The number of promoted electrons in CH₂CHCHCHCHO from density matrices under an energy cap

C₅H₆O is the planar all-trans zigzag CH₂–CH–CH–CH–CH–O, numbered 1 to 6 in that order. Its chain bonds lie in the yz plane at ±30° to +y, with the even atoms towards +z, and all its angles are 120°. It has C1–C2 = 1.35, C2–C3 = 1.46, C3–C4 = 1.36, C4–C5 = 1.47, C5–O6 = 1.22 and C–H = 1.09 Å. Ĥ is the Coulomb Hamiltonian of 6 π electrons (38 more are frozen) in 6 orbitals: π₁² π₂² π₃² of Hartree–Fock (RHF) in cc-pVDZ, and the 3 virtual π combinations closest to the STO-3G space. Its rounded integrals define a finite-basis problem, not the continuum one. Energies are in mEh, with totals counted from E(RHF) = −267.669 Eh. The Fock levels are π₁ −531 (46% on O6), π₂ −453 (32% on C2), π₃ −336, π₄ 145 (26% on C3), π₅ 286 (30% on C5) and π₆ 386. Percentages are uncertified weights of orbitals on atoms and, below, of vectors in excitations i → a of the RHF determinant (only the largest are listed).

ψ is the lowest of 175 ¹A′ states (in Cs), and A is the number of promoted electrons, the total occupation of the orbitals that RHF leaves empty. Operators are projected on these states. Enclose ⟨A⟩ in ψ by semidefinite programs over the 372 elements of the one- and two-electron density matrices, given the electron number N, the spin S and an upper bound U on the energy. Bounds are rounded outwards. Widths are taken from the printed bounds; other table entries, intermediate steps and diagnostics use unrounded values.

The one-electron matrix of A has the rounded eigenvalues 0 (×3), 1 (×3). Filling the unrounded ones from either end with 3 pairs gives A₋ = 0 ≤ A ≤ A₊ = 6. Every state has ⟨O†O⟩ ≥ 0 for O ~ aa (D), a†a† (Q) and a†a (G), and ⟨O†O + OO†⟩ ≥ 0 for aaa (T1) and a†aa (T2). For O ~ a†a that keep its spin and spatial symmetry, the eigenstate ψ also obeys 15 Brillouin equations ⟨[Ĥ, O]⟩ = 0 (B) and, being the lowest, stability, ⟨[O†, [Ĥ, O]]⟩ ≥ 0 (St). So ⟨A⟩ lies between the extremes of A over all density matrices that pass these tests and have ⟨Ĥ⟩ ≤ U; no gap is needed. With U = −78.93, from full CI, verified dual solutions give these intervals, whose widths are in units of 0.215, the distance from RHF's 0 to the uncertified true 0.215:
conditions | largest block | seconds | energy ≥ | ⟨A⟩ | width
D and occupations ≤ 2 | 21 | 0.45 | −1398 | [A₋, 4.76] | 22
DQ | 21 | 0.59 | −427 | [0.03, 3.41] | 16
DQG | 36 | 1.4 | −82.5 | [0.13, 0.33] | 0.93
DQG + B | 36 | 1.4 | −82.5 | [0.13, 0.33] | 0.93
DQG + T1 + T2 | 216 | 27 | −78.966 | [0.206, 0.225] | 0.088
DQG + T1 + T2 + B | 216 | 27 | −78.966 | [0.206, 0.225] | 0.088

B removes under 3% of the DQG width. It cannot raise the energy bound, since the relaxed set is closed under orbital rotations. T1 and T2 take the distance from that bound to U from 3.57 to 0.036, for which a square-root law predicts a width of 0.2×√(0.036/3.57) ≈ 0.020; it is 0.019. Keeping occupations between 0 and 2, DQG + B gives [0.12, 0.40] without D, [0.12, 0.37] without Q and [0.03, 3.40] without G.

On states of this N and S, with the squares O†O sorted by O's spin, the DQG certificates read, with rounded multipliers, A − 0.13 ⪰ 0.0104(U − Ĥ) + squares, whose mean in ψ includes 37% from triplet G, 27% from singlet G and 17% from singlet D; and 0.33 − A ⪰ 0.0163(U − Ĥ) + squares, whose mean in ψ includes 35% from triplet G, 26% from singlet G and 23% from singlet D. DQG's extreme one-electron density matrices (uncertified) differ most in:
element | of A | at the minimum | in ψ | at the maximum
π₄ | 1 | 0.063 | 0.106 | 0.170
π₃ | 0 | 1.942 | 1.905 | 1.843
π₅ | 1 | 0.043 | 0.064 | 0.092
π₂ | 0 | 1.959 | 1.939 | 1.911
The minimum has |⟨[Ĥ, O]⟩| = 4.5 for the rotation of π₃ into π₄, and a violated doublet T2 condition, led by a†(π₃) a(π₂) a(π₄). The maximum has |⟨[Ĥ, O]⟩| = 5.4 for the rotation of π₁ into π₄, and a violated doublet T2 condition, led by a†(π₅) a(π₆) a(π₃).

Looser caps give these intervals, beside the extremes over genuine states under the same cap:
cap U | all ¹A′ states (uncertified) | DQG | DQG + B | DQG + B + St
none | – | [A₋, A₊] | [A₋, 5.68] | [A₋, 3.24]
0 (RHF) | [0.00, 0.88] | [A₋, 0.93] | [A₋, 0.93] | [A₋, 0.93]
−74.0 (CISD) | [0.12, 0.34] | [0.10, 0.40] | [0.10, 0.40] | [0.10, 0.40]
−78.93 (full CI) | [0.2105, 0.2195] | [0.13, 0.33] | [0.13, 0.33] | [0.13, 0.33]

With no cap, B and St leave 54% of DQG's interval, and B alone 95%. Every other configuration has A ≥ 1, so the RHF determinant has a weight of at least 0.775 in ψ.